The spin of five strongly repelling electrons on a seven-site cluster with 12 bonds

The seven sites have one orbital each, and the 12 bonds are 1–2–3–4–5, 1–3, 1–4, 1–7, 2–4, 2–5, 2–6, 3–5 and 3–6. The Hamiltonian is H = −t Σ hᵢⱼ + U Σ nᵢ↑nᵢ↓, where hᵢⱼ = Σσ (c†ᵢσ cⱼσ + h.c.) hops along a bond. Here t = −1, so energies are in units of |t|.

This finite Hubbard model holds five electrons, and E(S) is its lowest energy with total spin S. Which spin does the ground state have at large U, and from which U on can that be proved?

Each U that suffices for the proof is rounded up, as are bounds marked ≤, and any U up to which a trial state wins is rounded down. Ratios and percentages come from the printed numbers.

The one-electron levels are −2.1173, −1.3771, −1, −0.6085, 0.3479, 0.8244 and 3.9306. The fully polarized state fills the lowest five, for an energy of −4.7550 at any U. Let T be the hopping, P project on states with no doubly occupied site, and Q = 1 − P. At U = ∞ only PTP is left.

S | multiplets in P | in Q | lowest of T | lowest of PTP
1/2 | 105 | 385 | −7.9888 | −4.4043
3/2 | 84 | 140 | −7.2202 | −4.6311
5/2 | 21 | 0 | −4.7550 | −4.7550

The sextet wins at U = ∞, and since that state feels no repulsion, its energy E* ≈ −4.7550 is an upper bound at every U. For another spin, let γ be the height of PTP above E*, and κ the depth of T below E*, so that Q(H − E*)Q ≥ U − κ. With B = QTP, the Schur complement shows that this spin lies above E* once U > κ + ‖B(PTP − E*)⁻¹B†‖, and more crudely once U > κ + ‖B‖²/γ. For S = 3/2 the crude value is about 2.4652 + 18.70/0.1239. Keeping all of QHQ gives the exact U at which the spin passes E*. Each value is rounded up and verified (0.2 s in all), and covers every larger U.

S | κ | γ | ‖B‖² | U that suffices: crude | with the resolvent | with all of QHQ
1/2 | 3.2338 | 0.3507 | 22.34 | 67.0 | 26.6 | 21.1
3/2 | 2.4652 | 0.1239 | 18.70 | 154 | 32.6 | 28.6

So the ground state is a sextet for every U ≥ 28.6. The crude test asks for 5.4 times that, and the resolvent for 1.14 times. Trial states show where full polarization fails. Moving the top electron to the lowest orbital with its spin reversed gains 2.4652, and costs U times the double occupancy Σ⟨nᵢ↑⟩⟨nᵢ↓⟩ = 0.531×0.284 + 2×0.732×0.165 + 0.636×0.004 + 0.586×0.171 + 0.298×0.147 + 0.486×0.063 ≈ 0.570. A Gutzwiller factor g on the doubly occupied amplitudes trades one for the other.

g | ⟨T⟩ − E* ≤ | double occupancy ≤ | beats E* for U <
1 | −2.4652 | 0.56990 | 4.32
0.7 | −2.2847 | 0.39367 | 5.80
0.5 | −1.8440 | 0.24884 | 7.41
0.3 | −1.0171 | 0.10655 | 9.54
0.2 | −0.4548 | 0.05034 | 9.03
0.1 | 0.1791 | 0.01308 | never

The best state with one reversed spin beats E* up to U = 28.5. The threshold for full polarization therefore lies between 28.5 and 28.6. The table's best Gutzwiller state gets to 33% of the latter. Uncertified values of E(S) − E*, for the spins that depend on U, are:

U | S = 1/2 | S = 3/2
1 | −2.426 | −1.950
2 | −1.829 | −1.541
5 | −0.889 | −0.807
10 | −0.351 | −0.342
20 | −0.018 | −0.075
50 | 0.201 | 0.064
100 | 0.276 | 0.096

Other electron numbers N < 7 go the same way. Near ties at U = ∞ are left undecided.

N | E* | other S | κ | γ | ‖B‖² | U with the resolvent | with all of QHQ
2 | −3.5544 (S = 0) | 1 | −0.0600 | 0.0600 | 0.00 | 0 | 0
3 | −4.6587 (S = 1/2) | 3/2 | −0.1643 | 0.1643 | 0.00 | 0 | 0
4 | −5.1029 (S = 2) | 0 | 1.8859 | 0.2506 | 21.42 | 19.4 | 15.1
4 | the same | 1 | 1.5088 | 0.1070 | 18.85 | 30.5 | 26.2
6 | −3.931 (S = 2 or 3, within 0.01) | – | – | – | – | – | –